Raising a lower bound with T1 and T2 operators, a few at a time: 6 electrons in 5 orbitals of the triplet [CH]C=CF with the three bonds at C2 each 16° out of plane

The triplet C₃H₃F (SMILES [CH]C=CF, with its heavy atoms numbered from the left), with the three bonds at C2 each 16° out of plane. Bond lengths in Å: C1–C2 1.34; C2–C3 1.38. We keep 6 electrons in 5 localized ROHF/cc-pVDZ orbitals of the triplet, and freeze the other 24. Filled in the mean field: 1 = p(F), 2 = π(C1–C2–C3). Half filled: 3 = sp(C1), 4 = p(C1) − p(C3). Empty: 5 = π*(C1–C2–C3).

Let a_p and b_p remove an up and a down electron from orbital p, and E_pq = a_p†a_q + b_p†b_q. Then H = Σ h_pq E_pq + ½ Σ (pq|rs) (E_pq E_rs − δ_qr E_ps) is defined by these rounded integrals, with h_pq = h_qp and (pq|rs) = (qp|rs) = (rs|pq). Any others are set to zero. That can drop small repulsion integrals, apart from their mean field, which we add to h. With that and the rounding, this H is only a model of the active space. Energies are in millihartree.
h11 = −2386, h22 = −1968, h33 = −1744, h44 = −1728, h55 = −1605, h12 = −54, h13 = −3, h14 = −24, h15 = 30, h23 = 5, h24 = 1, h25 = −11, h34 = 11, h35 = 8, h45 = 72
(11|11) = 859, (11|22) = 247, (11|33) = 154, (11|44) = 218, (11|55) = 282, (22|22) = 426, (22|33) = 303, (22|44) = 337, (22|55) = 430, (33|33) = 581, (33|44) = 421, (33|55) = 309, (44|44) = 423, (44|55) = 348, (55|55) = 464
(12|12) = 5, (14|14) = 16, (15|15) = 19, (23|23) = 6, (24|24) = 73, (25|25) = 103, (34|34) = 28, (35|35) = 8, (45|45) = 78
(11|12) = 8, (11|13) = 3, (11|14) = 85, (11|15) = −82, (11|24) = −59, (11|25) = 38, (11|34) = −2, (11|35) = −2, (11|45) = −75, (22|12) = −4, (22|14) = −15, (22|15) = 25, (22|23) = 2, (22|24) = −24, (22|25) = −47, (22|34) = −2, (22|35) = −4, (22|45) = −19, (33|12) = −13, (33|14) = −22, (33|15) = 6, (33|23) = −5, (33|24) = 88, (33|34) = −3, (33|35) = 7, (33|45) = 93, (44|12) = −5, (44|14) = −20, (44|15) = 9, (44|23) = −2, (44|24) = 52, (44|25) = 22, (44|34) = −4, (44|35) = 2, (44|45) = 50, (55|14) = −14, (55|15) = 25, (55|23) = 4, (55|24) = −32, (55|25) = −37, (55|34) = −2, (55|35) = −4, (55|45) = −31
(12|15) = 2, (12|24) = −12, (12|25) = 16, (12|45) = −13, (13|34) = −2, (14|15) = −16, (14|24) = −5, (14|25) = −3, (14|45) = −6, (15|24) = −7, (15|25) = −4, (15|45) = −5, (23|25) = −4, (23|34) = 11, (23|35) = 5, (24|25) = −20, (24|45) = 69, (25|34) = −4, (25|35) = 3, (25|45) = −30, (34|35) = 13, (35|45) = 2

E₀ is the lowest energy of this finite-basis H for 6 electrons with total spin 1. ⟨H⟩ is linear in the moments γ_pq = ⟨E_pq⟩ and Γ(pq|rs) = ⟨E_pq E_rs⟩ − δ_qr γ_ps, the spin-free one- and two-electron reduced density matrices (RDMs). As H is real, we can take the state to be real, with γ_pq = γ_qp and Γ(pq|rs) = Γ(rs|pq) = Γ(qp|sr). Minimizing ⟨H⟩ over all values of the moments that meet a chosen set of necessary conditions is a semidefinite program, and gives a lower bound (the variational 2-RDM method, or bootstrap).

Our operators are the excitations E_pq, the triplet excitations M_pq = √6 b_p†a_q, the singlet pairs S_pq = b_q a_p + b_p a_q, the triplet pairs T_pq = √6 a_q a_p, the hole pairs S† and T†, and c_p = √2 a_p and c†. The square roots only clear fractions. Averaging a state over all directions of its spin leaves γ and Γ unchanged, so we always do so, for trial states too. Then γ and Γ determine the averages of our operators' products, through ⟨a_p†a_q⟩ = γ_pq/2, ⟨a_p†b_r†b_s a_q⟩ = [2Γ(pq|rs) + Γ(ps|rq)]/6 and ⟨a_p†a_r†a_s a_q⟩ = [Γ(pq|rs) − Γ(ps|rq)]/6, and the same with a and b exchanged.

The N-representability conditions that we impose are:
- Sum rules, two for the number of electrons and one for the total spin: Σ γ_pp = 6, Σ_r Γ(pq|rr) = 5γ_pq and Σ Γ(pq|qp) = −10.
- The square O†O has ⟨O†O⟩ ≥ 0 for every real combination O of the operators in a chosen basis, so that their moment matrix ⟨A†B⟩ is positive semidefinite. It has a block for each type of operator, and the constant 1 counts as type E. Complete blocks give the P (S, T), Q (S†, T†) and G (E, M) conditions.

For a cubic operator O, the three-body terms cancel in the anticommutator {O†, O} = O†O + OO†, which we take as its square. So ⟨{O†, O}⟩ ≥ 0 is one more condition on the same moments (Erdahl). Cubic operators in the basis get blocks of their own, with entries ⟨{A†, B}⟩. The blocks Ec and Ma hold the products E_pq c_r (spin 1/2) and M_pq a_r (spin 3/2), and if complete they give the T2 condition. Sc and Ta hold S_pq c_r (spin 1/2) and T_pq a_r (spin 3/2), and give T1. Not all are independent, as S_pq c_r + S_qr c_p + S_rp c_q = 0. As in the T2′ condition, block Ec can also take linear operators L′ and L″, through ⟨(O + L′)†(O + L′) + (O + L″)(O + L″)†⟩ ≥ 0. We still write this as ⟨{O†, O}⟩, counting L′ and L″ among O's terms and marking them, as in c1′ and c1″.

This H is small enough to diagonalize, so we do that first. To make a trial state, we take the main kets of the exact lowest state, and optimize and round their amplitudes. This trial state, which we don't normalize, gives an upper bound. In its kets, pq creates the singlet pair a_p†b_q† + a_q†b_p†, pp creates a_p†b_p†, and a lone p creates a_p†.
ψ = 500|11 22 3 4⟩ − 94|11 24 3 5⟩ − 66|11 55 3 4⟩ − 46|11 25 3 4⟩ − 31|11 22 3 5⟩ + 27|11 44 2 3⟩ + 18|11 55 2 3⟩ − 14|11 34 2 5⟩ − 12|11 44 3 5⟩ − 6|12 55 3 4⟩ + 6|14 22 3 5⟩ + 4|11 33 4 5⟩ − 4|22 44 1 3⟩ + 4|22 45 1 3⟩ − 4|22 55 3 4⟩ − 3|22 44 3 5⟩ + 2|15 44 2 3⟩
Its energy is U ≈ −7628.970, and its correlation energy, counted from its first ket, is 34. The orbitals hold 2.00, 1.92, 1.00, 1.00 and 0.08 electrons. By the gap we mean U minus the lower bound, and by a gain or loss a rise or fall of the lower bound. We also use E₀ to judge our progress and decide when to stop.

We start with every linear and quadratic operator in the basis. The bound is then −7632.33.

At each step we look for single operators or small groups that would rule out the current minimizer, and shortlist them, mainly by cheap estimates that use ψ. We try each candidate by solving again, and keep the one that raises the bound most per operator. Those that we show or work through are picked afterwards: the winner, and a sample that favours large gains and violations. Choices are made before rounding, and ties or very near ties are broken arbitrarily. Gains, losses and computed bounds follow from the rounded gaps, so a very small gain or loss shows as zero. Moments, matrix entries, weights and other diagnostics are each rounded from unrounded values, so they can disagree in the last digits, or show as zero when small. Numbers are computed in floating point unless they are called proved. Proved bounds are rounded outwards, and the windows between them come from the printed numbers, as do percentages. By the minimizer we mean the optimal moments, taken near their analytic centre if they aren't unique.

The dual solution is a certificate: it writes ⟨H⟩ as the bound plus nonnegative terms, such as weighted squares. A term's slack is its value in ψ, so the slacks add up to the gap and show where the bound, or ψ, falls short. In a tight certificate, an operator's square can therefore have a large weight only if the operator nearly annihilates ψ. A certificate's split into squares isn't unique, so squares that we quote in different places can come from different splits. If a square averages to −v at the minimizer, forcing it up to zero should raise the bound by about kv²/2, where k is its stiffness. A new operator often gains more than that, since it allows other squares too. One extra solve gives the stiffness of every square: 1/k = gᵀ(∇²Φ)⁻¹g, where g is the gradient of that average with respect to the independent moments, and Φ = −μ Σ log det is the interior-point solver's barrier, summed over the blocks and scalar inequalities, at the central path's point with μ = gap/200.

Step 1. The gap is 3.36. We try 22 candidates, and show 6.
Slack in each block or other part of the certificate, leaving out any that rounds to zero: E 0.86, M 1.11, S 0.48, S† 0.87, T† 0.04.
add | lowest eigenvector of the enlarged matrix | eigenvalue −v | eigenvector's square in ψ | k | kv²/2 | gain
E32c5, E35c2 | 0.7 E35c2 − 0.7 E32c5 | −0.069 | 0.061 | 160 | 0.38 | 0.36
E32c5, E35c2, E35c5 | 0.7 E35c2 − 0.7 E32c5 − 0.1 E35c5 | −0.090 | 0.027 | 260 | 1.1 | 0.71
M22a4, M54a5 | 0.7 M22a4 + 0.7 M54a5 | −0.034 | 0.016 | 990 | 0.57 | 0.52
M54a5 | M54a5 | −0.017 | 0.060 | 220 | 0.03 | 0.04
S22c3, S23c5, S35c2 | 0.7 S35c2 − 0.7 S23c5 − 0.07 S22c3 | −0.091 | 0.026 | 260 | 1.1 | 0.71
T24a5 | T24a5 | −0.052 | 0.0042 | 1100 | 1.5 | 0.98
We keep T24a5, which takes three electrons from π(C1–C2–C3), p(C1) − p(C3) and π*(C1–C2–C3).

Step 2. The gap is 2.375. We try 23 candidates, and show 6.
Gains from some candidates: E34c2, E35c2, E35c4 and E35c5 → 0.192; M24a5, M44a5, M52a4 and M54a5 → 0.033; S22c4, S24c5, S45c2 and S55c4 → 0.426; S22c4, S24c5 and S55c4 → 0.266; S34c2, S35c2, S35c4 and S55c3 → 0.235; T14a5 → 0.036.
A larger group can help where its members can't. So when progress is slow, we may also add many of a block's operators at once, and repeatedly drop those that the certificate needs least. Of the groups along the way that are small enough for one step (never over 14) and keep over 15% of the gain that the pruning starts with, we take the one that gains most per operator. Blocks that are hardly violated or lack fewer than four operators are left out. A dash means that the operators added gain too little to be worth pruning, or that pruning left no such group. In block Ec the pruning starts from only 64 of the missing operators.
block | lowest eigenvalue if complete | missing operators | gain from all | group left by pruning | its gain | per operator
Ec | −0.040 | 135 | 2.292 | E11c2, E24c2, E24c5, E25c5, E34c3, E42c4, E45c4, E52c2, E52c4, E54c2, E54c5, c2′, c5′, c4″ | 0.358 | 0.026
Ma | −0.013 | 50 | 0.231 | – | – | –
Sc | −0.045 | 50 | 1.868 | S22c4, S24c5, S45c2, S55c2, S55c4 | 0.604 | 0.121
Ta | −0.0018 | 9 | 0.041 | – | – | –
We keep S22c4, S24c5, S45c2, S55c2 and S55c4.

Step 3. The gap is 1.771. We try 49 candidates.
Terms with most slack, taking at most one from each block: the square of M25 − 0.15 M44 − 0.15 M14 + 0.14 M12 + … with weight 74 has 0.48; the square of E34 + 0.76 E35 + 0.55 E43 + 1.3 + … with weight 12 has 0.24.
As a check, we then solve for each operator not yet in block Sc, with these gains: S11c2 → 0.038; S11c3 → 0.000; S11c4 → 0.003; S11c5 → 0.006; S12c3 → 0.000; S12c4 → 0.027; S12c5 → 0.019; S13c2 → 0.000; S13c4 → 0.000; S13c5 → 0.000; S14c2 → 0.074; S14c3 → 0.000; S14c5 → 0.003; S15c2 → 0.033; S15c3 → 0.000; S15c4 → 0.032; S22c1 → 0.003; S22c3 → 0.001; S22c5 → 0.040; S23c1 → 0.000; S23c4 → 0.001; S23c5 → 0.012; S24c1 → 0.018; S24c3 → 0.000; S25c1 → 0.008; S25c3 → 0.011; S25c4 → 0.000; S33c1 → 0.000; S33c2 → 0.032; S33c4 → 0.001; S33c5 → 0.012; S34c1 → 0.000; S34c2 → 0.003; S34c5 → 0.003; S35c1 → 0.000; S35c2 → 0.004; S35c4 → 0.001; S44c1 → 0.015; S44c2 → 0.005; S44c3 → 0.000; S44c5 → 0.000; S45c1 → 0.030; S45c3 → 0.000; S55c1 → 0.012; S55c3 → 0.002.
The best of these is also the best of our candidates. We keep S14c2, which takes three electrons from p(F), π(C1–C2–C3) and p(C1) − p(C3).

Step 4. The gap is 1.697. We try 46 candidates, and show 7.
The minimizer has Γ(33|45) = −0.092 (−0.082 in ψ; coefficient 186 in ⟨H⟩, counting every term with this moment) and Γ(22|45) = −0.152 (−0.137 in ψ; coefficient −38 in ⟨H⟩). For A = S34c2, B = S35c2, C = S35c4 and D = S55c3,
⟨{A†, A}⟩ = 4 − 2γ22 − 2γ33 − 2γ44 + Γ(22|33) + Γ(22|44) + 2Γ(33|44) + 2Γ(34|43) = 0.015
⟨{A†, B}⟩ = −2γ45 + Γ(22|45) + 2Γ(33|45) + 2Γ(34|53) = −0.008, ⟨{B†, B}⟩ = 4 − 2γ22 − 2γ33 − 2γ55 + Γ(22|33) + Γ(22|55) + 2Γ(33|55) + 2Γ(35|53) = 0.029
⟨{A†, C}⟩ = γ25 − Γ(23|35) + Γ(24|45) − Γ(25|33) = −0.136, ⟨{B†, C}⟩ = −2γ24 + Γ(24|33) + Γ(24|55) = −0.056, ⟨{C†, C}⟩ = 4 − 2γ33 − 2γ44 − 2γ55 + Γ(33|44) + 2Γ(33|55) + 2Γ(35|53) + Γ(44|55) = 0.97
⟨{A†, D}⟩ = −2Γ(25|45) = −0.04, ⟨{B†, D}⟩ = 2γ25 + 2Γ(23|35) − 2Γ(25|55) = −0.28, ⟨{C†, D}⟩ = 2γ45 + 2Γ(34|53) − 2Γ(45|55) = −0.01, ⟨{D†, D}⟩ = 8 − 4γ33 − 8γ55 + 4Γ(33|55) + 4Γ(55|55) = 3.80
So O = A + 0.8B + 0.2C + 0.1D has ⟨{O†, O}⟩ = −0.028, against 0.013 in ψ.
Adding S34c2, S35c2, S35c4 and S55c3 would give the enlarged matrix the lowest eigenvalue −0.019, whose eigenvector's square has stiffness 2700, which suggests a gain of 0.49. They gain 0.234.
Other candidates:
add | eigenvector | −v | in ψ | k | kv²/2 | gain
E23c2, E43c4, E44c3, E53c5, c3′ | 0.6 E43c4 + 0.6 c3′ + 0.3 E53c5 + 0.3 E44c3 + … | −0.016 | 0.0030 | 2700 | 0.35 | 0.394
M22a4, M42a4, M44a5, M52a5, M54a5 | 0.7 M54a5 + 0.7 M22a4 − 0.1 M52a5 + 0.08 M44a5 + … | −0.0050 | 0.0061 | 5600 | 0.070 | 0.085
S22c5 | 0.7 S24c5 − 0.5 S22c5 − 0.4 S45c2 + 0.2 S55c2 + … | −0.0036 | 0.0014 | 4600 | 0.030 | 0.055
S33c2 | 0.8 S45c2 + 0.5 S33c2 − 0.3 S24c5 − 0.1 S22c4 + … | −0.0080 | 0.00037 | 1300 | 0.042 | 0.050
T12a4 | T24a5 + 0.014 T12a4 | −0.00055 | 0.0037 | 91000 | 0.014 | 0.018
T14a5 | T24a5 − 0.1 T14a5 | −0.0014 | 0.0035 | 38000 | 0.037 | 0.044
We keep E23c2, E43c4, E44c3, E53c5 and c3′. To see why E23c2 and E44c3 go together, note that E23c2|11 22 3 4⟩ = −E44c3|11 22 3 4⟩. So this ket of ψ is annihilated by E23c2 + E44c3. Its square averages to 0.13 in ψ, against 1.9 for E23c2 alone. The new certificate has E44c3 in the square of E43c4 + c3′ + 0.72 E53c5 + 0.71 E23c2 + 0.71 E44c3, with weight 16.

Step 5. The gap is 1.303. We try 52 candidates, and show 9.
The minimizer has γ55 = 0.086 (0.082 in ψ) and Γ(34|35) = −0.0014 (0.0000 in ψ; coefficient 26 in ⟨H⟩). For A = S45c2, B = S33c2, C = S22c4 and D = S55c4,
⟨{A†, A}⟩ = 4 − 2γ22 − 2γ44 − 2γ55 + Γ(22|44) + Γ(22|55) + 2Γ(44|55) + 2Γ(45|54) = 0.12366
⟨{A†, B}⟩ = 4Γ(34|35) = −0.00544, ⟨{B†, B}⟩ = 8 − 4γ22 − 8γ33 + 4Γ(22|33) + 4Γ(33|33) = 0.0106
⟨{A†, C}⟩ = 2γ25 − 2Γ(22|25) − 2Γ(24|45) − 2Γ(25|44) = 0.5416, ⟨{B†, C}⟩ = −4Γ(23|43) = 0.0008, ⟨{C†, C}⟩ = 8 − 8γ22 − 4γ44 + 4Γ(22|22) + 4Γ(22|44) = 3.789
⟨{A†, D}⟩ = 2γ25 + 2Γ(24|45) − 2Γ(25|55) = −0.5419, ⟨{B†, D}⟩ = 0, ⟨{C†, D}⟩ = 4Γ(25|25) = −1.041, ⟨{D†, D}⟩ = 8 − 4γ44 − 8γ55 + 4Γ(44|55) + 4Γ(55|55) = 3.803
So O = A + 0.5B − 0.11C + 0.11D has ⟨{O†, O}⟩ = −0.00053, against 0.0017 in ψ.
Adding S33c2 would give eigenvalue −0.0025 and stiffness 1900, so we expect 0.006. It gains 0.017.
Other candidates:
add | eigenvector | −v | in ψ | k | kv²/2 | gain
E22c3 | 0.5 E23c2 + 0.5 E43c4 + 0.5 c3′ + 0.2 E22c3 + … | −0.0022 | 0.0032 | 6800 | 0.016 | 0.045
E43c5 | 0.5 E43c4 + 0.5 c3′ + 0.4 E53c5 + 0.3 E43c5 + … | −0.0052 | 0.0074 | 4400 | 0.059 | 0.102
E55c3 | 0.5 E43c4 + 0.5 c3′ + 0.5 E53c5 + 0.1 E55c3 + … | −0.00063 | 0.0025 | 28000 | 0.006 | 0.015
c3″ | 0.7 c3′ + 0.4 E43c4 + 0.4 E23c2 + 0.2 c3″ + … | −0.0016 | 0.0014 | 120000 | 0.15 | 0.111
S12c5, S14c5, S22c5 | 0.6 S22c5 − 0.6 S24c5 + 0.5 S45c2 − 0.2 S12c5 + … | −0.0066 | 0.0010 | 5700 | 0.12 | 0.142
S22c5 | 0.6 S24c5 − 0.6 S22c5 − 0.5 S45c2 − 0.1 S55c4 + … | −0.0039 | 0.0017 | 5600 | 0.043 | 0.067
S33c5 | S33c5 + 0.2 S24c5 − 0.1 S45c2 − 0.07 S55c2 + … | −0.0056 | 0.00029 | 410 | 0.006 | 0.009
S44c2 | S44c2 − 0.1 S24c5 − 0.07 S45c2 + 0.07 S22c4 + … | −0.0074 | 0.0014 | 350 | 0.010 | 0.015
We keep c3″. The new certificate has c3″ in the square of c3′ + 0.63 E43c4 + 0.47 E23c2 + 0.38 c3″ + …, with weight 45.

Step 6. The gap is 1.192. We try 51 candidates, and show 9.
Slack by part: E 0.23, M 0.12, S 0.34, S† 0.36, T† 0.01, Ec 0.09, Sc 0.04.
The minimizer has γ55 = 0.0849 (0.0816 in ψ) and Γ(34|35) = −0.0015 (0.0000 in ψ; coefficient 26 in ⟨H⟩). For A = S45c2, B = S33c2, C = S22c4 and D = S55c4,
⟨{A†, A}⟩ = 4 − 2γ22 − 2γ44 − 2γ55 + Γ(22|44) + Γ(22|55) + 2Γ(44|55) + 2Γ(45|54) = 0.12105
⟨{A†, B}⟩ = 4Γ(34|35) = −0.00605, ⟨{B†, B}⟩ = 8 − 4γ22 − 8γ33 + 4Γ(22|33) + 4Γ(33|33) = 0.0114
⟨{A†, C}⟩ = 2γ25 − 2Γ(22|25) − 2Γ(24|45) − 2Γ(25|44) = 0.5356, ⟨{B†, C}⟩ = −4Γ(23|43) = 0.0012, ⟨{C†, C}⟩ = 8 − 8γ22 − 4γ44 + 4Γ(22|22) + 4Γ(22|44) = 3.793
⟨{A†, D}⟩ = 2γ25 + 2Γ(24|45) − 2Γ(25|55) = −0.5359, ⟨{B†, D}⟩ = 0, ⟨{C†, D}⟩ = 4Γ(25|25) = −1.038, ⟨{D†, D}⟩ = 8 − 4γ44 − 8γ55 + 4Γ(44|55) + 4Γ(55|55) = 3.807
So O = A + 0.5B − 0.11C + 0.11D has ⟨{O†, O}⟩ = −0.00093, against 0.0017 in ψ.
Adding S33c2 would give eigenvalue −0.0030 and stiffness 1800, so we expect 0.008. It gains 0.020.
Other candidates:
add | eigenvector | −v | in ψ | k | kv²/2 | gain
E23c5 | 0.7 c3′ + 0.4 E43c4 + 0.4 E53c5 + 0.04 E23c5 + … | −0.0016 | 0.0017 | 29000 | 0.037 | 0.088
E33c3 | 0.6 c3′ + 0.5 c3″ + 0.4 E43c4 − 0.3 E33c3 + … | −0.00034 | 0.00080 | 490000 | 0.028 | 0.035
E43c5 | 0.6 c3′ + 0.5 E43c4 + 0.4 E53c5 + 0.3 E43c5 + … | −0.0029 | 0.0048 | 7800 | 0.033 | 0.076
E53c2 | 0.7 c3′ + 0.4 E43c4 + 0.4 E23c2 + 0.04 E53c2 + … | −0.0016 | 0.0015 | 40000 | 0.051 | 0.095
S22c5 | 0.6 S24c5 − 0.6 S22c5 − 0.5 S45c2 − 0.1 S55c4 + … | −0.0034 | 0.0017 | 5700 | 0.033 | 0.053
S33c5 | 0.9 S33c5 + 0.3 S24c5 − 0.2 S45c2 − 0.07 S55c2 + … | −0.0053 | 0.00029 | 440 | 0.006 | 0.009
S44c2 | S44c2 − 0.2 S45c2 + 0.08 S22c4 − 0.07 S24c5 + … | −0.0065 | 0.0011 | 360 | 0.008 | 0.013
S55c3 | 0.7 S45c2 − 0.6 S24c5 − 0.3 S55c2 − 0.007 S55c3 + … | −0.00018 | 0.00086 | 100000 | 0.002 | 0.004
We keep E53c2, which takes two electrons from π(C1–C2–C3) and sp(C1) and puts one into π*(C1–C2–C3).

Step 7. The gap is 1.097. We try 52 candidates, and show 10.
Terms with most slack: the square of S35 + 0.69 S34 + 0.3 S25 + 0.21 S33 + … with weight 16 has 0.22; the square of S23† + 0.85 S34† − 0.28 S13† − 0.25 S25† + … with weight 11 has 0.18; the square of E11 + 0.86 E22 + 0.85 E55 − 4.48 + … with weight 98 has 0.12.
The minimizer has Γ(22|24) = 0.076 (0.065 in ψ; coefficient −48 in ⟨H⟩). For A = S24c5, B = S22c5, C = S55c4 and D = S22c4,
⟨{A†, A}⟩ = 4 − 2γ22 − 2γ44 − 2γ55 + 2Γ(22|44) + Γ(22|55) + 2Γ(24|42) + Γ(44|55) = 0.1264
⟨{A†, B}⟩ = −4γ24 + 4Γ(22|24) + 2Γ(24|55) = 0.0303, ⟨{B†, B}⟩ = 8 − 8γ22 − 4γ55 + 4Γ(22|22) + 4Γ(22|55) = 0.0240
⟨{A†, C}⟩ = 2γ25 − 2Γ(24|45) − 2Γ(25|44) − 2Γ(25|55) = 0.5487, ⟨{B†, C}⟩ = −4Γ(24|25) = −0.0237, ⟨{C†, C}⟩ = 8 − 4γ44 − 8γ55 + 4Γ(44|55) + 4Γ(55|55) = 3.805
⟨{A†, D}⟩ = 2γ25 − 2Γ(22|25) + 2Γ(24|45) = −0.549, ⟨{B†, D}⟩ = −4γ45 + 4Γ(22|45) = −0.251, ⟨{C†, D}⟩ = 4Γ(25|25) = −1.030, ⟨{D†, D}⟩ = 8 − 8γ22 − 4γ44 + 4Γ(22|22) + 4Γ(22|44) = 3.79
So O = A − 0.7B − 0.13C + 0.06D has ⟨{O†, O}⟩ = −0.0020, against 0.0029 in ψ.
Adding S22c5 would give eigenvalue −0.0034 and stiffness 5900, so we expect 0.034. It gains 0.056.
Other candidates:
add | eigenvector | −v | in ψ | k | kv²/2 | gain
E23c4, E24c3, E43c5 | 0.5 c3′ + 0.4 E43c4 + 0.4 E53c5 + 0.3 E23c2 + … | −0.0073 | 0.0060 | 8200 | 0.22 | 0.310
E23c5 | 0.7 c3′ + 0.4 E43c4 + 0.4 E53c5 + 0.023 E23c5 + … | −0.00065 | 0.00077 | 74000 | 0.016 | 0.036
E43c2 | 0.6 c3′ + 0.5 E43c4 + 0.4 E23c2 + 0.3 E43c2 + … | −0.0031 | 0.0044 | 11000 | 0.053 | 0.106
E43c5 | 0.6 c3′ + 0.5 E43c4 + 0.4 E53c5 + 0.3 E43c5 + … | −0.0037 | 0.0057 | 6600 | 0.045 | 0.105
S23c5 | 0.7 S24c5 − 0.7 S45c2 + 0.3 S55c2 + 0.1 S23c5 + … | −0.00065 | 0.0013 | 5500 | 0.001 | 0.003
S33c2 | 0.8 S45c2 − 0.4 S24c5 + 0.4 S33c2 − 0.1 S22c4 + … | −0.0028 | 0.00038 | 1800 | 0.007 | 0.019
S33c5 | 0.9 S33c5 + 0.2 S24c5 − 0.2 S45c2 − 0.07 S55c2 + … | −0.0049 | 0.00030 | 420 | 0.005 | 0.008
S44c2 | S44c2 − 0.1 S24c5 + 0.06 S22c4 − 0.05 S45c2 + … | −0.0060 | 0.0012 | 330 | 0.006 | 0.010
S44c5 | 0.8 S24c5 − 0.4 S44c5 − 0.3 S45c2 + 0.2 S55c2 + … | −0.0010 | 0.00068 | 3900 | 0.002 | 0.005
We keep E43c2, which takes two electrons from π(C1–C2–C3) and sp(C1) and puts one into p(C1) − p(C3). The new certificate has E43c2 in the square of c3′ + 0.57 E43c4 + 0.5 E23c2 + 0.44 c3″ + 0.09 E43c2 + 0.07 E44c3 + …, with weight 60, and its cross terms with E43c2 supply 18 of the coefficient 22 of Γ(23|34) in ⟨H⟩.

Step 8. The gap is 0.991. We try 50 candidates, and show 10.
add | eigenvector | −v | in ψ | k | kv²/2 | gain
E13c2 | 0.7 c3′ + 0.4 E43c4 + 0.4 E23c2 − 0.07 E13c2 + … | −0.00039 | 0.0011 | 230000 | 0.017 | 0.028
E13c3 | 0.6 E13c3 − 0.6 c3′ − 0.3 E43c4 − 0.3 E23c2 + … | −0.00041 | 0.00075 | 17000 | 0.001 | 0.002
E23c5 | 0.7 c3′ + 0.4 E43c4 + 0.4 E53c5 + 0.03 E23c5 + … | −0.00077 | 0.0011 | 67000 | 0.020 | 0.047
E33c3 | 0.6 c3′ + 0.5 c3″ + 0.4 E43c4 − 0.3 E33c3 + … | −0.00059 | 0.00094 | 370000 | 0.064 | 0.076
E43c5 | 0.6 c3′ + 0.5 E43c4 + 0.4 E53c5 + 0.3 E43c5 + … | −0.0039 | 0.0063 | 6600 | 0.050 | 0.116
S11c2 | 0.7 S45c2 − 0.6 S24c5 − 0.3 S55c2 − 0.009 S11c2 + … | −0.00059 | 0.00065 | 200000 | 0.035 | 0.035
S22c5 | 0.6 S24c5 − 0.5 S22c5 − 0.5 S45c2 + 0.1 S55c2 + … | −0.0029 | 0.0017 | 5600 | 0.024 | 0.041
S33c2 | 0.7 S45c2 + 0.5 S33c2 − 0.4 S24c5 − 0.1 S22c4 + … | −0.0040 | 0.00037 | 1400 | 0.011 | 0.024
S33c2, S33c4 | 0.6 S33c2 + 0.6 S45c2 + 0.4 S33c4 − 0.4 S24c5 + … | −0.0063 | 0.00027 | 1400 | 0.028 | 0.030
S34c2 | 0.7 S45c2 − 0.6 S24c5 − 0.2 S55c2 + 0.1 S34c2 + … | −0.00039 | 0.0011 | 9100 | 0.001 | 0.001
We keep E43c5, which takes two electrons from sp(C1) and π*(C1–C2–C3) and puts one into p(C1) − p(C3). The new certificate has E43c5 in the square of c3′ + 0.59 E43c4 + 0.49 E23c2 + 0.47 E53c5 + 0.42 c3″ + 0.11 E43c5 + 0.07 E44c3 + …, with weight 61, and its cross terms with E43c5 supply 21 of the coefficient 26 of Γ(34|53) in ⟨H⟩.

Step 9. The gap is 0.875. We try 52 candidates, and show 9.
Slack by part: E 0.23, M 0.05, S 0.17, S† 0.16, T† 0.02, Ec 0.20, Sc 0.05.
The off-diagonal moments that lower the minimizer's energy most, relative to ψ, are Γ(25|25) = −0.255 (−0.246 in ψ; coefficient 103 in ⟨H⟩), Γ(11|14) = −0.013 (−0.009 in ψ; coefficient 170 in ⟨H⟩), Γ(33|45) = −0.0855 (−0.0822 in ψ; coefficient 186 in ⟨H⟩) and Γ(11|24) = 0.155 (0.151 in ψ; coefficient −118 in ⟨H⟩).
add | eigenvector | −v | in ψ | k | kv²/2 | gain
E23c3 | 0.6 c3′ + 0.5 E23c3 + 0.4 E43c4 + 0.3 E23c2 + … | −0.00057 | 0.0014 | 7400 | 0.001 | 0.002
E23c5 | 0.7 c3′ + 0.5 E53c5 + 0.4 E43c4 + 0.05 E23c5 + … | −0.0020 | 0.0029 | 16000 | 0.032 | 0.093
E33c3 | 0.6 c3′ + 0.5 c3″ + 0.4 E43c4 − 0.3 E33c3 + … | −0.00061 | 0.0014 | 360000 | 0.067 | 0.082
E52c3 | 0.7 c3′ + 0.4 E43c4 + 0.4 E53c5 + 0.03 E52c3 + … | −0.00080 | 0.0020 | 200000 | 0.064 | 0.076
E55c3 | 0.6 c3′ + 0.5 E53c5 + 0.5 E43c4 + 0.1 E55c3 + … | −0.00076 | 0.0032 | 15000 | 0.004 | 0.020
S11c2 | 0.7 S45c2 − 0.6 S24c5 − 0.3 S55c2 − 0.009 S11c2 + … | −0.00056 | 0.00067 | 210000 | 0.033 | 0.032
S22c3, S35c2, S55c3 | S35c2 − 0.1 S55c2 + 0.06 S24c5 − 0.06 S22c3 + … | −0.014 | 0.0043 | 890 | 0.087 | 0.077
S44c2 | 0.9 S44c2 − 0.4 S45c2 + 0.1 S22c4 + 0.08 S24c5 + … | −0.0053 | 0.00072 | 480 | 0.007 | 0.010
S44c5 | 0.7 S24c5 − 0.6 S44c5 − 0.4 S45c2 − 0.1 S55c4 + … | −0.0032 | 0.00058 | 1400 | 0.007 | 0.021
We keep E23c5, which takes two electrons from sp(C1) and π*(C1–C2–C3) and puts one into π(C1–C2–C3).

Step 10. The gap is 0.782. We try 50 candidates, and show 7.
Terms with most slack: the square of c3′ + 0.59 E43c4 + 0.5 E53c5 + 0.48 E23c2 + … with weight 60 has 0.15; the square of E11 + 0.87 E22 + 0.87 E55 − 4.28 + … with weight 128 has 0.13; the square of S22† + 0.69 S11† − 0.42 S24† + 0.27 S14† + … with weight 44 has 0.09.
add | eigenvector | −v | in ψ | k | kv²/2 | gain
E12c1 | 0.7 c3′ + 0.4 E43c4 + 0.4 E53c5 + 0.007 E12c1 + … | −0.000093 | 0.0013 | 470000 | 0.002 | 0.004
E33c3 | 0.6 c3′ + 0.5 c3″ + 0.4 E43c4 − 0.3 E33c3 + … | −0.00062 | 0.0011 | 340000 | 0.065 | 0.080
E33c5 | 0.7 c3′ + 0.4 E43c4 + 0.4 E53c5 + 0.006 E33c5 + … | −0.000071 | 0.0013 | 870000 | 0.002 | 0.004
S11c2 | 0.7 S45c2 − 0.7 S24c5 − 0.3 S55c2 − 0.009 S11c2 + … | −0.00054 | 0.00066 | 230000 | 0.034 | 0.030
S15c4 | 0.8 S24c5 − 0.6 S45c2 + 0.2 S55c2 + 0.07 S15c4 + … | −0.00016 | 0.00061 | 350000 | 0.004 | 0.008
S33c2 | 0.8 S45c2 − 0.5 S24c5 + 0.4 S33c2 − 0.1 S22c4 + … | −0.0029 | 0.00045 | 1800 | 0.008 | 0.016
S33c5 | 0.9 S33c5 + 0.3 S24c5 − 0.2 S45c2 − 0.06 S55c4 + … | −0.0054 | 0.00030 | 390 | 0.006 | 0.007
We keep E33c3, which takes two electrons from sp(C1) and puts one into sp(C1).

Step 11. The gap is 0.702. We try 52 candidates, and show 9.
add | eigenvector | −v | in ψ | k | kv²/2 | gain
E13c1 | 0.6 c3′ + 0.6 c3″ + 0.2 E13c1 + 0.2 E43c4 + … | −0.00024 | 0.00032 | 1700000 | 0.049 | 0.052
E43c3 | 0.6 E43c3 − 0.5 c3′ − 0.3 c3″ − 0.3 E43c4 + … | −0.00067 | 0.00052 | 1400 | <0.001 | 0.001
E53c3 | 0.6 E53c3 + 0.5 c3′ + 0.4 E43c4 + 0.3 E53c5 + … | −0.0023 | 0.00092 | 4700 | 0.012 | 0.025
S11c2 | 0.7 S45c2 − 0.6 S24c5 − 0.3 S55c2 − 0.009 S11c2 + … | −0.00049 | 0.00059 | 230000 | 0.028 | 0.028
S15c4 | 0.8 S24c5 − 0.6 S45c2 + 0.2 S55c2 + 0.07 S15c4 + … | −0.00016 | 0.00054 | 350000 | 0.004 | 0.008
S25c1 | 0.7 S24c5 − 0.6 S45c2 + 0.2 S55c2 − 0.09 S25c1 + … | −0.000070 | 0.00061 | 220000 | 0.001 | 0.002
S44c2 | S44c2 − 0.1 S24c5 + 0.06 S22c4 − 0.05 S55c2 + … | −0.0055 | 0.00079 | 310 | 0.005 | 0.007
S44c3 | 0.7 S45c2 − 0.6 S24c5 + 0.3 S44c3 − 0.1 S22c4 + … | −0.0047 | 0.0043 | 1500 | 0.017 | 0.026
S44c5 | 0.8 S24c5 − 0.5 S44c5 − 0.3 S45c2 + 0.2 S55c2 + … | −0.0016 | 0.00062 | 2700 | 0.003 | 0.010
We keep E13c1, which takes two electrons from p(F) and sp(C1) and puts one into p(F).

Step 12. The gap is 0.650. We try 53 candidates, and show 10.
Slack by part: E 0.19, M 0.04, S 0.09, S† 0.15, T† 0.02, Ec 0.12, Sc 0.04.
add | eigenvector | −v | in ψ | k | kv²/2 | gain
E23c3 | 0.8 E23c3 + 0.4 c3′ + 0.3 c3″ + 0.2 E43c4 + … | −0.00061 | 0.00049 | 4700 | 0.001 | 0.002
E42c5 | 0.6 c3′ + 0.6 c3″ + 0.3 E43c4 − 0.018 E42c5 + … | −0.000035 | 0.00046 | 8500000 | 0.005 | 0.009
E45c2 | 0.6 c3′ + 0.6 c3″ + 0.3 E43c4 + 0.018 E45c2 + … | −0.000035 | 0.00046 | 6400000 | 0.004 | 0.008
E52c3 | 0.6 c3′ + 0.6 c3″ + 0.3 E43c4 + 0.011 E52c3 + … | −0.00013 | 0.00051 | 2300000 | 0.019 | 0.031
E53c3 | 0.6 E53c3 + 0.4 c3′ + 0.4 E43c4 + 0.3 E53c5 + … | −0.0023 | 0.0012 | 3800 | 0.010 | 0.026
S11c2 | 0.7 S45c2 − 0.6 S24c5 − 0.3 S55c2 − 0.008 S11c2 + … | −0.00046 | 0.00058 | 260000 | 0.028 | 0.027
S23c4 | 0.7 S45c2 − 0.6 S24c5 − 0.2 S55c2 + 0.01 S23c4 + … | −0.000089 | 0.00068 | 510000 | 0.002 | 0.004
S33c5 | S33c5 + 0.1 S24c5 − 0.1 S45c2 − 0.03 S55c4 + … | −0.0048 | 0.00025 | 330 | 0.004 | 0.006
S44c2 | S44c2 − 0.1 S24c5 + 0.06 S22c4 + 0.05 S55c4 + … | −0.0065 | 0.00071 | 310 | 0.007 | 0.008
S44c5 | 0.8 S24c5 − 0.4 S44c5 − 0.4 S45c2 + 0.2 S55c2 + … | −0.0013 | 0.00063 | 3600 | 0.003 | 0.010
We keep E52c3, which takes two electrons from π(C1–C2–C3) and sp(C1) and puts one into π*(C1–C2–C3).

Step 13. The gap is 0.619. We try 52 candidates, and show 8.
add | eigenvector | −v | in ψ | k | kv²/2 | gain
E53c3 | 0.6 E53c3 + 0.4 c3′ + 0.4 E43c4 + 0.3 E53c5 + … | −0.0026 | 0.0010 | 3500 | 0.012 | 0.027
E55c3 | 0.5 c3′ + 0.5 E53c5 + 0.4 c3″ + 0.2 E55c3 + … | −0.00024 | 0.00084 | 16000 | <0.001 | 0.004
S11c2 | 0.7 S45c2 − 0.6 S24c5 − 0.3 S55c2 − 0.008 S11c2 + … | −0.00045 | 0.00058 | 260000 | 0.026 | 0.026
S22c5 | 0.6 S24c5 − 0.6 S45c2 − 0.5 S22c5 − 0.1 S55c4 + … | −0.0022 | 0.0014 | 7100 | 0.017 | 0.031
S33c2 | 0.8 S45c2 − 0.5 S24c5 + 0.4 S33c2 − 0.1 S22c4 + … | −0.0016 | 0.00041 | 2600 | 0.003 | 0.009
S34c2 | 0.8 S45c2 − 0.5 S24c5 − 0.2 S55c2 − 0.2 S34c2 + … | −0.0011 | 0.0015 | 2700 | 0.002 | 0.006
S44c2 | S44c2 − 0.1 S24c5 + 0.05 S22c4 + 0.05 S55c4 + … | −0.0063 | 0.00068 | 310 | 0.006 | 0.007
S44c3 | 0.7 S45c2 − 0.6 S24c5 + 0.3 S44c3 − 0.1 S22c4 + … | −0.0052 | 0.0047 | 1400 | 0.019 | 0.028
We keep S22c5, which takes three electrons from π(C1–C2–C3) and π*(C1–C2–C3). Since S22c5 takes an electron from the nearly empty π*(C1–C2–C3), and its adjoint puts an electron into the nearly full π(C1–C2–C3), both nearly annihilate ψ, and its square averages to only 0.020 there. The new certificate has S22c5 in the square of S45c2 − 0.97 S24c5 − 0.26 S55c2 − 0.22 S22c4 + 0.15 S22c5 + …, with weight 37, and its cross terms with S22c5 supply −10 of the coefficient −38 of Γ(22|45) in ⟨H⟩.

Step 14. The gap is 0.588. We try 51 candidates, and show 8.
The minimizer has Γ(24|53) = 0.005 (0.000 in ψ; coefficient 0 in ⟨H⟩). For A = S24c5, B = S44c3, C = S22c4 and D = S55c4,
⟨{A†, A}⟩ = 4 − 2γ22 − 2γ44 − 2γ55 + 2Γ(22|44) + Γ(22|55) + 2Γ(24|42) + Γ(44|55) = 0.1225
⟨{A†, B}⟩ = 2Γ(24|53) = 0.0102, ⟨{B†, B}⟩ = 8 − 4γ33 − 8γ44 + 4Γ(33|44) + 4Γ(44|44) = 0.032
⟨{A†, C}⟩ = 2γ25 − 2Γ(22|25) + 2Γ(24|45) = −0.5402, ⟨{B†, C}⟩ = −4Γ(23|24) = −0.003, ⟨{C†, C}⟩ = 8 − 8γ22 − 4γ44 + 4Γ(22|22) + 4Γ(22|44) = 3.80
⟨{A†, D}⟩ = 2γ25 − 2Γ(24|45) − 2Γ(25|44) − 2Γ(25|55) = 0.5400, ⟨{B†, D}⟩ = −4Γ(35|45) = 0.002, ⟨{C†, D}⟩ = 4Γ(25|25) = −1.003, ⟨{D†, D}⟩ = 8 − 4γ44 − 8γ55 + 4Γ(44|55) + 4Γ(55|55) = 3.81
So O = A − 0.3B + 0.11C − 0.11D has ⟨{O†, O}⟩ = −0.0017, against 0.0043 in ψ.
Adding S44c3 would give eigenvalue −0.0048 and stiffness 1200, so we expect 0.014. It gains 0.023.
Gains from other candidates: E53c3 → 0.027; S11c2 → 0.027; S12c5 → 0.020; S24c3, S44c2 and S44c3 → 0.036; S24c3, S44c3 and S45c3 → 0.026; S34c2 → 0.004; S44c5 → 0.034.
We keep S44c5, which takes three electrons from p(C1) − p(C3) and π*(C1–C2–C3).

Step 15. The gap is 0.554. We try 52 candidates, and show 7.
Terms with most slack: the square of c3″ + 0.96 c3′ − 0.43 E33c3 + 0.4 E43c4 + … with weight 134 has 0.10; the square of E55 + E11 + 0.99 E22 − 4.1 + … with weight 89 has 0.06; the square of S11† + 0.51 S12† − 0.41 S14† + 0.19 S15† + … with weight 147 has 0.06.
add | eigenvector | −v | in ψ | k | kv²/2 | gain
E53c3 | 0.7 E53c3 + 0.4 c3′ + 0.4 E43c4 + 0.3 E53c5 + … | −0.0026 | 0.0010 | 3500 | 0.012 | 0.024
S11c2 | 0.7 S45c2 − 0.6 S24c5 − 0.3 S55c2 − 0.009 S11c2 + … | −0.00049 | 0.00065 | 200000 | 0.024 | 0.029
S12c5 | 0.6 S24c5 − 0.6 S45c2 − 0.4 S22c5 + 0.2 S12c5 + … | −0.0012 | 0.0010 | 29000 | 0.021 | 0.035
S15c2 | 0.6 S45c2 − 0.5 S24c5 + 0.5 S22c5 + 0.2 S15c2 + … | −0.0013 | 0.0010 | 22000 | 0.019 | 0.031
S44c2 | 0.9 S44c2 − 0.4 S45c2 + 0.1 S24c5 + 0.1 S22c4 + … | −0.0056 | 0.00073 | 460 | 0.007 | 0.021
S44c2, S44c3 | 0.8 S44c2 − 0.5 S45c2 + 0.3 S24c5 − 0.3 S44c3 + … | −0.0088 | 0.0035 | 820 | 0.032 | 0.045
S55c3 | 0.7 S45c2 − 0.7 S24c5 − 0.2 S55c2 − 0.013 S55c3 + … | −0.00059 | 0.0013 | 12000 | 0.002 | 0.005
We keep S12c5, which takes three electrons from p(F), π(C1–C2–C3) and π*(C1–C2–C3). Since S12c5 takes an electron from the nearly empty π*(C1–C2–C3), and its adjoint puts an electron into the nearly full p(F), both nearly annihilate ψ, and its square averages to only 0.052 there. The new certificate has S12c5 in the square of S45c2 − 0.93 S24c5 − 0.29 S55c2 − 0.09 S12c5 + …, with weight 39, and its cross terms with S12c5 supply −21 of the coefficient −48 of γ14 in ⟨H⟩.

Step 16. The gap is 0.519. We try 52 candidates, and show 8.
add | eigenvector | −v | in ψ | k | kv²/2 | gain
E25c3 | 0.6 c3′ + 0.6 c3″ + 0.3 E43c4 + 0.01 E25c3 + … | −0.00010 | 0.00033 | 3700000 | 0.019 | 0.027
S11c2 | 0.7 S45c2 − 0.6 S24c5 − 0.3 S55c2 − 0.009 S11c2 + … | −0.00054 | 0.00061 | 170000 | 0.025 | 0.033
S11c5 | 0.7 S24c5 − 0.6 S45c2 − 0.3 S22c5 + 0.03 S11c5 + … | −0.00027 | 0.00068 | 240000 | 0.009 | 0.016
S22c3 | 0.7 S45c2 − 0.6 S24c5 − 0.3 S55c2 + 0.009 S22c3 + … | −0.00032 | 0.0010 | 21000 | 0.001 | 0.003
S35c2 | 0.7 S24c5 − 0.5 S45c2 + 0.4 S55c2 − 0.2 S35c2 + … | −0.00045 | 0.0016 | 2300 | <0.001 | 0.001
S44c2 | 0.8 S44c2 − 0.5 S45c2 + 0.2 S24c5 + 0.1 S22c4 + … | −0.0051 | 0.00069 | 800 | 0.010 | 0.031
S44c2, S44c3 | 0.7 S44c2 − 0.5 S45c2 + 0.3 S24c5 − 0.3 S44c3 + … | −0.0085 | 0.0035 | 860 | 0.031 | 0.046
S45c1 | 0.7 S45c2 − 0.5 S24c5 + 0.4 S22c5 − 0.05 S45c1 + … | −0.00016 | 0.00064 | 200000 | 0.003 | 0.006
We keep S11c2, which takes three electrons from p(F) and π(C1–C2–C3).

At step 3 we also tried adding many operators at once and pruning them, but got no better small group. With 24 operators added, the bound is −7629.456 and the gap is 0.486. We stop here to keep the program small.

To judge what completing one block would gain, we can add up kv²/2 over the negative eigenvectors that it would have at the last minimizer:
block | lowest eigenvalue | Σ kv²/2 | gain
Ec | −0.019 | 0.47 | 0.403
Ma | −0.00019 | 0.001 | 0.003
Sc | −0.020 | 0.22 | 0.339
Ta | 0.0041 | 0 | 0.000
Completing every cubic block would leave a gap of 0.079.

To see which of the first 15 choices still matter, we take each out of the final basis in turn:
operators | gain when added | loss if removed now
T24a5 | 0.98 | 0.000
S22c4, S24c5, S45c2, S55c2, S55c4 | 0.604 | 1.413
S14c2 | 0.074 | 0.153
E23c2, E43c4, E44c3, E53c5, c3′ | 0.394 | 1.069
c3″ | 0.111 | 0.206
E53c2 | 0.095 | 0.133
E43c2 | 0.106 | 0.155
E43c5 | 0.116 | 0.190
E23c5 | 0.093 | 0.050
E33c3 | 0.080 | 0.072
E13c1 | 0.052 | 0.054
E52c3 | 0.031 | 0.030
S22c5 | 0.031 | 0.085
S44c5 | 0.034 | 0.053
S12c5 | 0.035 | 0.039

The sum-of-squares certificate for the conditions that we chose, rounded to rational numbers and verified in exact arithmetic, proves E₀ ≥ −7629.457. These are some of its main squares:
weight | operator | slack
182 | E25 − 0.38 E11 − 0.34 E55 + 1.46 + … | 0.023
78 | E55 + 0.99 E22 + 0.92 E11 − 3.67 + … | 0.035
62 | S55 + 0.28 S44 + 0.21 S25 + 0.14 S22 + … | 0.041
57 | S22† + 0.23 S44† − 0.21 S15† + 0.14 S55† + … | 0.019
134 | c3″ + 0.97 c3′ − 0.43 E33c3 + 0.4 E43c4 + … | 0.099
40 | S45c2 − 0.92 S24c5 − 0.31 S55c2 + 0.24 S22c5 + … | 0.043
Note that S22†|11 55 3 4⟩ = S55†|11 22 3 4⟩. These kets have amplitudes −66 and 500 in ψ, so they cancel in S22† + 0.13 S55†. Its square averages to 0.0026 in ψ, against 0.067 for S22† alone.

With the trial state, we have proved −7629.457 ≤ E₀ ≤ −7628.970, a window of 0.487, or 1.4% of ψ's correlation energy. Our earlier diagonalization gave E₀ ≈ −7629.039, so the lower bound is off by 0.418 and the upper by 0.069.